27 particles with the Coulomb repulsion 1/r in a periodic 2D cell

27 identical classical particles lie in a periodic cell of area 27, which is a 60° rhombus. They and their images interact by v(r) = 1/r, in a uniform neutralizing background. Enclose e₀, the least value of the energy per particle e.

Bounds, including the one on the difference from the infinite crystal, are rounded outwards (lower ones down, upper ones up) after allowing for numerical error, which can move even a round value. Gaps come from the printed bounds.

The edges are 5.584, 5.584, and the wave exp(2πik·x) with indices (n₁ n₂) has k² = q/23.383, where q = n₁² + n₂² − n₁n₂. Take Ewald's split v = s + w with s = erfc(√π r)/r, and let a hat denote the Fourier transform. Then e = b + ½ Σ s(r) + ½ Σ m ŵ(k). The first sum is over a particle's partners and images, averaged over particles, and the second over k ≠ 0, with m = |Σ exp(2πik·x)|²/729. The constant is b = [−ŝ(0) − w(0)]/2 = −2. Both sums are nonnegative, so e₀ ≥ −2.0001.

A Bravais lattice fits if its reciprocal basis has integer indices with determinant ±27. The best found are:
basis | q | first three r (partners) | ½ Σ s | ½ Σ m ŵ | e, at most
(3 6) (3 −3) | 27, 27 | 1.075 (6), 1.861 (6), 2.149 (6) | 0.0197421053 | 0.0197421053 | −1.960515789
(1 5) (6 3) | 21, 27 | 0.948 (2), 1.075 (2), 1.291 (2) | 0.0261 | 0.0261 | −1.9478
(5 3) (1 6) | 19, 31 | 0.901 (2), 1.151 (2), 1.258 (2) | 0.0312 | 0.0312 | −1.9376
(1 4) (7 1) | 13, 43 | 0.746 (2), 1.356 (2), 1.448 (2) | 0.0835 | 0.0835 | −1.833
None of 304 numerical descents beats the first.

Following Delsarte and Yudin, move a function g(x) = Σ g_k cos(2πk·x)/27 from the first sum to the second. Both stay nonnegative if g lies below s summed over images and g_k ≥ −ŵ(k), and the bound rises by [g₀ − g(0)]/2. Linear programs find g, and Taylor bounds on boxes prove the inequality. Gaps are relative to the 0.0395 between b and the upper bound. Unused waves have g_k = 0, so their ½ Σ m ŵ is dropped, which is listed for the best trial on the same scale. The relaxed (dual) optimum can give an unused wave an impossible m ≤ −0.002, and the first with k² < 5.5 is named.
q up to | waves | lower bound | gap | dropped | violated | seconds
7 | 30 | −1.9945 | 86% | 50% | m(3 3) = −0.41 | 0.1
13 | 54 | −1.9841 | 60% | 50% | m(4 4) = −0.36 | 0.2
25 | 90 | −1.9803 | 50% | 50% | – | 0.1
52 | 198 | −1.96052095 | 0.013% | under 0.1% | – | 0.6 (second of two passes)
76 | 282 | −1.96052095 | 0.013% | under 0.1% | – | 0.3
117 | 432 | −1.960515875 | 0.00022% | under 0.1% | – | 0.2 (second of two passes)
So −1.960515875 ≤ e₀ ≤ −1.960515789. The smallest gaps also reflect the solver's tolerance, which tightens from row to row.

Some waves of the best certificate, with m averaged over those related by symmetry (uncertified; 0 means zero within the solvers' tolerance):
indices | number | q | k | ŵ | ŵ + g_k | m, relaxed | m, trial
(1 1) | 6 | 1 | 0.207 | 2.92 | 2.93 | 0 | 0
(2 1) | 6 | 3 | 0.358 | 1.03 | 1.02 | 0 | 0
(2 2) | 6 | 4 | 0.414 | 0.725 | 0.709 | 0 | 0
(3 2) | 12 | 7 | 0.547 | 0.311 | 0.284 | 0 | 0
(3 3) | 6 | 9 | 0.620 | 0.193 | 0.164 | 0 | 0
(4 2) | 6 | 12 | 0.716 | 0.101 | 0.0716 | 0 | 0
(4 3) | 12 | 13 | 0.746 | 0.0826 | 0.0538 | 0 | 0
(4 4) | 6 | 16 | 0.827 | 0.0461 | 0.0215 | 0 | 0
(5 3) | 12 | 19 | 0.901 | 0.0265 | 0.00634 | 0 | 0
(5 4) | 12 | 21 | 0.948 | 0.0185 | 0.0021 | 0 | 0
(5 5) | 6 | 25 | 1.034 | 0.00923 | 6.9×10⁻⁷ | 0 | 0
(6 3) | 6 | 27 | 1.075 | 0.00658 | 0 | 1 | 1
(6 4) | 12 | 28 | 1.094 | 0.00556 | 3.2×10⁻⁷ | 0 | 0
(6 5) | 12 | 31 | 1.151 | 0.00339 | 0.00022 | 0 | 0
(6 6) | 6 | 36 | 1.241 | 0.00151 | 0.0017 | 0 | 0
(7 4) | 12 | 37 | 1.258 | 0.00128 | 0.0018 | 0 | 0
(7 5) | 12 | 39 | 1.291 | 0.000935 | 0.0021 | 0 | 0

The infinite triangular crystal has e = −1.960515789. The trial matches that, and nothing in this cell is more than 8.6×10⁻⁸ lower.